Temple and Schur bounds for Mn₃Fe₂ as a trigonal bipyramid without equatorial bonds

Sites 1, 2, 3 are Mn³⁺ (s = 2); sites 4, 5 are Fe³⁺ (s = 5/2). H = Σ J Sᵢ·Sⱼ over 6 bonds (model values, cm⁻¹):
J = 35 on 1–5
J = 30 on 2–4, 2–5, 3–4, 3–5
J = 20 on 1–4
Bound E(S), the lowest energy of total spin S, and find the ground state's spin.

Bounds are rounded outwards (lower ones down, upper ones up), and the squared elements w and the terms of Schur's sum are rounded up. Errors and differences come from the printed numbers.

With S(…) summing spins, H is H₀ = 30 S(1,2,3)·S(4,5) plus V = −10 S₁·S₄ + 5 S₁·S₅. If S(1,3), S(1,2,3) and S(4,5) have spins a, b and c, H₀ has Kambe's levels ε = −15 b(b+1) − 15 c(c+1) + 15 S(S+1). Piece by piece,
  −10 S₁·S₄ ≥ −10×2×(5/2) = −50
  5 S₁·S₅ ≥ −5×2×(5/2 + 1) = −35
So V ≥ −50 − 35 = −85.

By Weyl, a sector's nth level is at least its nth ε − 85; ρ is this bound for n = 2. Its first Kambe state has ⟨H⟩ = η ≥ E, where each bond of V adds J × projection factors × the dot product of the groups it joins. V's squared elements w to other states follow from 6j symbols, and only nonzero ones are listed. Temple gives E ≥ η − Σw/(ρ − η) if η < ρ. The Schur complement gives E ≥ L if L < ρ and Σ w/(ε − 85 − L) ≤ η − L.

S = 1, 51 multiplets: (a, b, c) = (4, 6, 5) at ε = −1050, (3, 5, 5) at −870, (4, 5, 5) at −870, (2, 4, 5) at −720, …
  η = −1050 − 10×(1/3)×(1/2)×(−35) + 5×(1/3)×(1/2)×(−35) = −6125/6, between −1020.834 and −1020.833, and ρ = −955.
  To (3, 5, 5) at −870: w = (−10 + 5)²×65/264 < 6.156
  To (4, 5, 5) at −870: w = (−10 + 5)²×65/792 < 2.052
  To (3, 5, 4) at −720: w = (−10 − 5)²×65/44 < 332.4
  To (4, 5, 4) at −720: w = (−10 − 5)²×65/132 < 110.8
  Temple: E ≥ −1020.834 − 451.408/65.833 ≥ −1027.70.
  Schur: L = −1022.99 works, as 6.156/67.99 + 2.052/67.99 + 332.4/217.99 + 110.8/217.99 ≤ 0.091 + 0.031 + 1.525 + 0.509 = 2.156 ≤ 2.156.

S = 2, 75 multiplets: (a, b, c) = (4, 6, 5) at ε = −990, (4, 6, 4) at −840, (3, 5, 5) at −810, (4, 5, 5) at −810, …
  η = −990 − 10×(1/3)×(1/2)×(−33) + 5×(1/3)×(1/2)×(−33) = −962.5, and ρ = −925.
  To (4, 6, 4) at −840: w = (−10 − 5)²×7/18 = 87.5
  To (3, 5, 5) at −810: w = (−10 + 5)²×63/88 < 17.9
  To (4, 5, 5) at −810: w = (−10 + 5)²×21/88 < 5.966
  To (3, 5, 4) at −660: w = (−10 − 5)²×91/66 < 310.3
  To (4, 5, 4) at −660: w = (−10 − 5)²×91/198 < 103.5
  Temple: E ≥ −962.5 − 525.166/37.5 ≥ −976.51.
  Schur: L = −966.8 works, as 87.5/41.8 + 17.9/71.8 + 5.966/71.8 + 310.3/221.8 + 103.5/221.8 ≤ 2.094 + 0.25 + 0.084 + 1.4 + 0.467 = 4.295 ≤ 4.3.

S = 0, 18 multiplets: (a, b, c) = (3, 5, 5) at ε = −900, (4, 5, 5) at −900, (2, 4, 4) at −600, (3, 4, 4) at −600, …
  η = −900 − 10×(3/10)×(1/2)×(−30) + 5×(3/10)×(1/2)×(−30) = −877.5. The lowest ε is degenerate, so Weyl's E ≥ −985 stands.

S = 3, 85 multiplets: (a, b, c) = (4, 6, 5) at ε = −900, (4, 6, 4) at −750, (3, 5, 5) at −720, (4, 5, 5) at −720, …
  η = −900 − 10×(1/3)×(1/2)×(−30) + 5×(1/3)×(1/2)×(−30) = −875, and ρ = −835.
  To (4, 6, 4) at −750: w = (−10 − 5)²×25/27 < 208.4
  To (3, 5, 5) at −720: w = (−10 + 5)²×15/11 < 34.1
  To (4, 5, 5) at −720: w = (−10 + 5)²×5/11 < 11.37
  To (3, 5, 4) at −570: w = (−10 − 5)²×245/198 < 278.5
  To (4, 5, 4) at −570: w = (−10 − 5)²×245/594 < 92.81
  Temple: E ≥ −875 − 625.18/40 ≥ −890.63.
  Schur: L = −881.7 works, as 208.4/46.7 + 34.1/76.7 + 11.37/76.7 + 278.5/226.7 + 92.81/226.7 ≤ 4.463 + 0.445 + 0.149 + 1.229 + 0.41 = 6.696 ≤ 6.7.

Diagonalization certifies −1022.29714 ≤ E(1) ≤ −1022.29713. Errors from that upper end, relative to η − E ≈ −1020.833 + 1022.29713 = 1.46413, with Schur and Ritz keeping the lowest Kambe states exactly:
  Weyl: ≥ −1135 (7698%)
  Temple: ≥ −1027.70 (369%)
  1 state: ≥ −1022.99 (47%), ≤ −1020.833 (100%)
  3 states: ≥ −1022.94 (44%), ≤ −1020.88 (96.8%)
  8 states: ≥ −1022.2994 (0.16%), ≤ −1022.285 (0.83%)
  11 states: ≥ −1022.2991 (0.13%), ≤ −1022.286 (0.76%)
  18 states: ≥ −1022.29715 (<0.01%), ≤ −1022.29706 (<0.01%)
With the true second level, about −853.5, in place of ρ, Temple's formula would give −1020.833 − 451.408/167.333 ≈ −1023.53, an error of 84%.

For other spins Weyl gives E(4) ≥ −865 from (4, 6, 5), E(5) ≥ −715 from (4, 6, 5), E(6) ≥ −535 from (4, 6, 5), and no less for the rest. So S = 1 is lowest, by between −985 + 1022.29713 = 37.29713 and −962.5 + 1022.29714 = 59.79714 cm⁻¹.